A strict-correlation bound on the ground state of six electrons hopping on 11 sites of a triangular lattice

A finite lattice model has six spin-polarized electrons, at most one per site. Along two unit vectors at 60°, the sites are A (2,0), B (3,0), C (1,1), D (2,1), E (3,1), F (1,2), G (2,2), H (3,2), J (1,3), K (2,3), L (0,4):

   A B
  C D E
   F G H
    J K
   L

The gate-screened pair energy 100(1/r − 1/√(r² + 36)) is rounded to w = 84, 42, 34, 23, 18, 14, 13 at squared distances r² = 1, 3, 4, 7, 9, 12, 13. With n_i counting the particles on site i, the Hamiltonian is Ĥ = T + W, where W is the total repulsion and T hops with amplitude −t = −15 along the bonds AB, AC, AD, BD, BE, CD, CF, DE, DF, DG, EG, EH, FG, FJ, GH, GJ, GK, HK, JK, JL. E₀ is its lowest eigenvalue.

Bounds are rounded outwards (lower ones down, upper ones up). Gaps come from the printed numbers.

The pair energies are
   B  C  D  E  F  G  H  J  K  L
A 84 84 84 42 42 34 23 23 18 14
B    42 84 84 34 42 34 23 23 13
C       84 34 84 42 23 34 23 23
D          84 84 84 42 42 34 23
E             42 84 84 34 42 18
F                84 34 84 42 42
G                   84 84 84 34
H                      42 84 23
J                         84 84
K                            42

Upper bounds. Without hopping, the best configuration (list of occupied sites) is ABFHKL, with repulsion 552, so E₀ ≤ 552. A trial vector from diagonalizing 462 states gives E₀ ≤ 492.40, with ⟨n⟩ = A 0.83, B 0.82, C 0.52, D 0.09, E 0.26, F 0.54, G 0.09, H 0.85, J 0.20, K 0.80, L 0.99 (rounding makes them total 5.99). Gaps are relative to the 59.60 that hopping gains.

Lower bounds. For any potential u, Ĥ = (T + Σ u_i n_i) + (W − Σ u_i n_i). The first part describes free fermions, and is at least the sum of its lowest filled levels, which are rounded down here. The second is classical, and is at least its minimum over the 462 configurations.
1. Take u = 0. The filled levels sum to −61.99 − 35.33 − 22.62 − 7.95 − 2.71 + 5.83 = −124.77. The classical minimum is 552, at ABFHKL. So E₀ ≥ 427.23 (gap 109%).
2. Take the mean field of the trial occupations, Σ_{j≠i} w_ij ⟨n_j⟩, rounded and shifted: u = (72, 71, 100, 214, 152, 116, 211, 72, 170, 83, 0). The filled levels sum to −1.37 + 47.39 + 55.93 + 78.04 + 90.30 + 95.15 = 365.44. The classical minimum is 788 − 847 = −59, at CDEGJL. So E₀ ≥ 306.44 (gap 312%).
3. Maximize over u, which is Kohn–Sham theory with the strictly correlated functional, and round: u = (69, 76, 81, 121, 97, 89, 126, 73, 100, 80, 0). The filled levels sum to −2.43 + 32.99 + 49.00 + 65.14 + 79.03 + 82.66 = 306.39. The classical minimum is 644 − 479 = 165, at ABCHJK (tied with ABFHKL, ACEGKL, ACEHJL, BCDHJL and BCEFKL). So E₀ ≥ 471.39 (gap 35%).

Before u is rounded, mixtures of the free ground states and of the classical minima share one density, A 0.77, B 0.70, C 0.54, D 0.17, E 0.36, F 0.52, G 0.16, H 0.78, J 0.33, K 0.69, L 0.99 (uncertified; rounding makes them total 6.01). The determinant of the filled levels is itself a trial state, with energy at most 503.0. The gap of 21.01 has two sources: the trial vector lies 6.49 above step 3's sum of levels and 14.52 above its classical minimum. Eight of the vector's likeliest configurations are
configuration | repulsion W | Σu | W − Σu above its minimum | probability
ABFHKL | 552 | 387 | 0 | 0.247
ABCHKL | 553 | 379 | 9 | 0.145
BCFHKL | 566 | 399 | 2 | 0.072
ABCHJL | 569 | 399 | 5 | 0.052
ABEFKL | 582 | 411 | 6 | 0.044
ACEHKL | 577 | 400 | 12 | 0.039
AEFHKL | 592 | 408 | 19 | 0.032
ABFHJL | 599 | 407 | 27 | 0.030

Changing the hopping, with u optimized anew and each gap relative to that hopping's gain:
t | E₀ ≥, with u = 0 | E₀ ≥, best u | E₀ ≤ | gap
2 | 535.3 | 548.63 | 549.42 | 31%
5 | 510.4 | 536.82 | 541.40 | 43%
15 | 427.2 | 471.39 | 492.40 | 35%
50 | 136.2 | 199.74 | 233.67 | 11%
200 | −1111.2 | −1035.05 | −994.74 | 2.6%